Lower bounds from spin-reflection positivity for 1,3,5-trimethylenebenzene in the Hubbard model

The molecule is C₉H₉, with the SMILES [CH2]c1cc([CH2])cc([CH2])c1. Its nine carbons, numbered in that order, have one π orbital each, and the nine bonds are 1–2–3–4–5, 6–7–8, 2–9, 4–6 and 7–9. The Hamiltonian is H = −t Σ hᵢⱼ + U Σ nᵢ↑nᵢ↓, where hᵢⱼ = Σσ (c†ᵢσ cⱼσ + h.c.) hops along a bond. Here t = 1 and U = 6, so energies are in units of t.

E(M) is the lowest energy of this finite lattice model with nine π electrons and Sᶻ = M, that is, with total spin at least M. We certify these energies and the spin gap.

Bounds are rounded outwards (lower ones down, upper ones up), unless marked ≈. Differences and percentages come from the printed numbers, and errors marked < are rounded up.

Atoms 1, 3, 5, 6, 8 and 9 form one sublattice, against three in the other, and we start from half the difference, M = 3/2. Exchange particles and holes for the down spins, with a sign on one sublattice. A state becomes an 84×84 matrix W, indexed by the occupations a of six up electrons and b of six down holes. H acts as L(W) = TW + WT + D∘W, where T is the spinless hopping, ∘ multiplies entries, and D(a, b) = 36 − 6a·b. The cross term is minus a Gram matrix.

Replacing a Hermitian W by |W| can't raise that term and changes no other, so some lowest state has W₀ ⪰ 0 (Lieb). If W ≻ 0 and L(W) ⪰ eW, then E(3/2) tr(W₀W) = tr(W₀L(W)) ≥ e tr(W₀W). This matrix form of Barta's bound needs only 84×84 factorizations for 7,056 amplitudes. The Hückel levels are ±2.236, ±1.414 (twice) and 0 (three times). W = 1 has L(W) = 2T, so the lowest six give e ≈ 2×(−5.064) = −10.128. The best determinant found gives −2.89182 and a converged Lanczos vector −3.54983. Errors below are measured from the latter, as shares of the correlation energy between the two, 0.65801.

The matrix exp(−βT) is a projected spin-density-wave state, and multiplying its entries by exp(−gD), a Gutzwiller factor, keeps it positive. With tr W² = 1 and δ = 10⁻⁷ added to the diagonal, the largest e and the Rayleigh quotient bracket E(3/2) (a dash is below −100):

β | g = 0 | g = 0.05 | g = 0.1 | g = 0.2 | g = 0.3
0.15 | [−6.5, −2.0] | [−7.3, −1.6] | [−7.9, −1.2] | [−8.9, −0.7] | [−9.4, −0.4]
0.3 | [−5.5, −2.79] | [−5.3, −2.57] | [−6.2, −2.1] | [−7.7, −1.3] | [−8.7, −0.8]
0.4 | [−15, −2.78] | [−4.55, −2.85] | [−5.3, −2.58] | [−7.1, −1.7] | [−8.3, −1.0]
0.7 | [−73, −1.8] | [−16, −2.82] | [−4.9, −3.10] | [−5.7, −2.5] | [−7.3, −1.6]
1.5 | [–, 0.2] | [−37, −1.6] | [−11.4, −2.82] | [−6.3, −3.18] | [−6.5, −2.3]
3 | [–, 1.0] | [−45, −1.0] | [−21, −2.3] | [−11.5, −3.16] | [−8.7, −2.4]

The best lower bound here, at β = 0.4 and g = 0.05, errs by 152%, and the best upper bound, at β = 1.5 and g = 0.2, by 56%. Lanczos vectors grown from W = 1 needn't be positive, so δ is tuned for their lower bounds.

steps | least eigenvalue of W | δ | E(3/2) ≥ | error | E(3/2) ≤ | error
4 | 2×10⁻⁴ | 0.1 | −5.08 | 233% | −2.918 | 96%
8 | −0.02 | 0.1 | −5.48 | 293% | −3.441 | 17%
12 | −0.005 | 0.03 | −5.87 | 353% | −3.5442 | 0.86%
16 | 8×10⁻⁴ | 0.001 | −4.16 | 93% | −3.54965 | 0.027%
24 | 0.001 | 3×10⁻⁵ | −3.561 | 1.7% | −3.54983 | <0.002%

After 68 Lanczos steps, W's eigenvalues begin 0.798, 0.214, 0.214, 0.213 and 0.204. With δ = 10⁻⁷ it proves −3.54986 ≤ E(3/2) ≤ −3.54983, in 0.07 s. Other sectors go the same way.

M | size of W | free electrons | E(M) ≥ | E(M) ≤ | E(M) − E(M − 1)
1/2 | 126 | −10.128 | −3.5499 | −3.5498 | –
3/2 | 84 | −10.128 | −3.5499 | −3.5498 | [−0.0001, 0.0001]
5/2 | 36 | −7.300 | −2.6377 | −2.6376 | [0.9121, 0.9123]
7/2 | 9 | −4.472 | −1.4382 | −1.4381 | [1.1994, 1.1996]
9/2 | 1 | 0.000 | 0.0000 | 0.0000 | [1.4381, 1.4382]

So E(3/2) belongs to a quartet, no state lies more than 0.0001 below it, and the lowest state of higher spin is 0.9121 to 0.9123 above it, against 2.828 for free electrons.